Casimir bounds for Mn₅ as an edge-capped square

Sites 1, 2, 3, 4 are Mn²⁺ (s = 5/2); site 5 is Mn³⁺ (s = 2). H = Σ J Sᵢ·Sⱼ over 6 bonds (model values, cm⁻¹):
J = 3 on 1–2, 1–4, 2–3, 3–4
J = 2 on 1–5, 2–5
Bound E₀, the lowest of its 6480 energies, by splitting H into solvable pieces.

Bounds are rounded outwards (lower ones down, upper ones up). Gaps, the slack and its shares come from the printed numbers.

If H is a sum of pieces, E₀ is at least the sum of their lowest eigenvalues. S(A) sums the spins on the sites A, so S(A)² = Σ s(s+1) + 2Σ Sᵢ·Sⱼ. Two such spins of sizes a and b, coupled to c (written a ⊗ b → c), have S(A)·S(B) = [c(c+1) − a(a+1) − b(b+1)]/2. Images are under (1 2)(3 4).

Minimizing each bond, E₀ ≥ −4×3×(5/2)×(5/2 + 1) − 2×2×2×(5/2 + 1) = −133. That would need S₁·S(2,4,5) = −2×8.75 − 7 = −24.5, below its minimum −20.

A star is a site with some of its neighbours. A linear program shares the couplings among stars:
  1.5 S₁·S(2,4,5) ≥ −1.5×(5/2)×(7 + 1) = −30; likewise S₂·S(1,3,5)
  1.5 S₃·S(2,4) ≥ −1.5×(5/2)×(5 + 1) = −22.5; likewise S₄·S(1,3)
  0.5 S₅·S(1,2) ≥ −0.5×2×(5 + 1) = −6
Pairs in several pieces get their full J: 2×1.5 = 3 on 1–2, 1–4, 3–4; 1.5 + 0.5 = 2 on 1–5 (and pairs equivalent by symmetry). So E₀ ≥ −2×30 − 2×22.5 − 6 = −111. No weights do better: ⟨Sᵢ·Sⱼ⟩ = −7.75 on 1–2; −6.25 on 1–4, 2–3; −6 on 1–5, 2–5; −8.75 on 3–4 obeys all such inequalities at this energy. But it makes S(1,2,5)² = 23.5 + 2×(−7.75 − 2×6) = −16, below its minimum 0.

Adding triangles:
  0.5 S₁·S(2,4) ≥ −0.5×(5/2)×(5 + 1) = −7.5; likewise S₂·S(1,3)
  S(1,2,5)² ≥ 0
  1.5 S₃·S(2,4) ≥ −1.5×(5/2)×(5 + 1) = −22.5; likewise S₄·S(1,3)
  S₁·S₄ ≥ −(5/2)×(5/2 + 1) = −8.75; likewise S₂·S₃
Pairs in several pieces get their full J: 2 + 2×0.5 = 3 on 1–2; 1.5 + 1 + 0.5 = 3 on 1–4; 2×1.5 = 3 on 3–4 (and pairs equivalent by symmetry). Subtract the squares' s(s+1) terms, 2×8.75 + 1×6 = 23.5. So E₀ ≥ −2×7.5 − 2×22.5 − 2×8.75 − 23.5 = −101. Bicliques such as S(1,3)·S(2,4) gain nothing.

S(A)², S(B)² and S(A)·S(B) commute, so mixed pieces are solvable too, bonded or not:
  (7/6) S₁·S(2,4,5) + (35/144) S(2,4,5)² is least at 5/2 ⊗ 6 → 7/2: (7/6)×(−35/2) + (35/144)×42 = −245/24 [2 images]
  (1/3) S₁·S(2,4) ≥ −(1/3)×(5/2)×(5 + 1) = −5; likewise S₂·S(1,3)
  −(35/72) S₃·S(1,5) + (25/144) S(1,5)² is least at 5/2 ⊗ 7/2 → 6: −(35/72)×(35/4) + (25/144)×(63/4) = −875/576 [2 images]
  (3/2) S₃·S(2,4) ≥ −(3/2)×(5/2)×(5 + 1) = −45/2; likewise S₄·S(1,3)
Pairs in several pieces get their full J: 2×7/6 + 2×1/3 = 3 on 1–2; 35/72 − 35/72 = 0 on 1–3, 3–5; 3/2 + 7/6 + 1/3 = 3 on 1–4; 7/6 + 35/72 + 25/72 = 2 on 1–5; 2×3/2 = 3 on 3–4 (and pairs equivalent by symmetry). Subtract the squares' s(s+1) terms, (95/72)×(35/4) + (5/6)×6 = 4765/288. So E₀ ≥ −2×245/24 − 2×5 − 2×875/576 − 2×45/2 − 4765/288 = −95.

Any state's mean energy bounds E₀ from above. A collinear state with 2, 4 down frustrates 1–5 and gives −4×18.75 − 10 + 10 = −75. In a coupled state Sᵢ acts as gᵢS(A) (projection theorem), with g = 1 at first. Joining A to B adds the energy K times the product S(A)·S(B), where K = Σ J gᵢgⱼ over the bonds between them:
  Align S(2,4) to 5: g = 1/2.
  S(2,4) with S₃, 5 ⊗ 5/2 → 5/2: product (8.75 − 30 − 8.75)/2 = −15, K = 2×3×(1/2) = 3, energy −45; g scales by (30 − 15)/8.75 = 12/7 and −5/7.
  S₁ with S(2,3,4), 5/2 ⊗ 5/2 → 1: product (2 − 8.75 − 8.75)/2 = −7.75, K = 2×3×(6/7) = 36/7, energy −279/7; g scales by 1/2 and 1/2.
  S(1,2,3,4) with S₅, 1 ⊗ 2 → 1: product (2 − 2 − 6)/2 = −3, K = 2×(1/2) + 2×(3/7) = 13/7, energy −39/7.
So E₀ ≤ −45 − 279/7 − 39/7 = −633/7, with S = 1.

method | certified E₀ | relative gap to −91.927
6 bonds | ≥ −133.000 | 45%
+ 11 stars | ≥ −111.000 | 21%
+ 1 triangle | ≥ −101.000 | 9.9%
+ 1 biclique | ≥ −101.000 | 9.9%
8 pieces as above | ≥ −95.000 | 3.3%
SDP, ⟨O†O⟩ ≥ 0 for O linear in the spins (6 moments, <0.1 s) | ≥ −107.991 | 17%
SDP, O quadratic (37 moments, <0.1 s) | ≥ −92.467 | 0.59%
collinear | ≤ −75.000 | 18%
coupled | ≤ −90.428 | 1.6%
diagonalization (blocks ≤ 105, <0.1 s) | −91.928 to −91.927 | 0

Uncertified ⟨Sᵢ·Sⱼ⟩, averaged over images, in the ground state (coupled state in brackets): −6.39 (−6.64) on 1–2, −7.26 (−7.07) on 1–4, −1.69 (−1.39) on 1–5, −7.49 (−7.50) on 3–4. The last split's slack, −91.927 + 95 = 3.073, divides among its pieces by how far their means in that state (from unrounded correlations) exceed their minima:
piece | mean | minimum | share with images
−(35/72) S₃·S(1,5) + (25/144) S(1,5)² | −1.01 | −875/576 | 33%
(1/3) S₁·S(2,4) | −4.55 | −5 | 29%
1.5 S₃·S(2,4) | −22.11 | −22.5 | 25%
(7/6) S₁·S(2,4,5) + (35/144) S(2,4,5)² | −10.02 | −245/24 | 12%
Rounding makes the shares total 99%.

Diagonalization finds S = 1 for the ground state. It puts other total spins, led by 2, above −91.259, so at least 0.668 cm⁻¹ higher.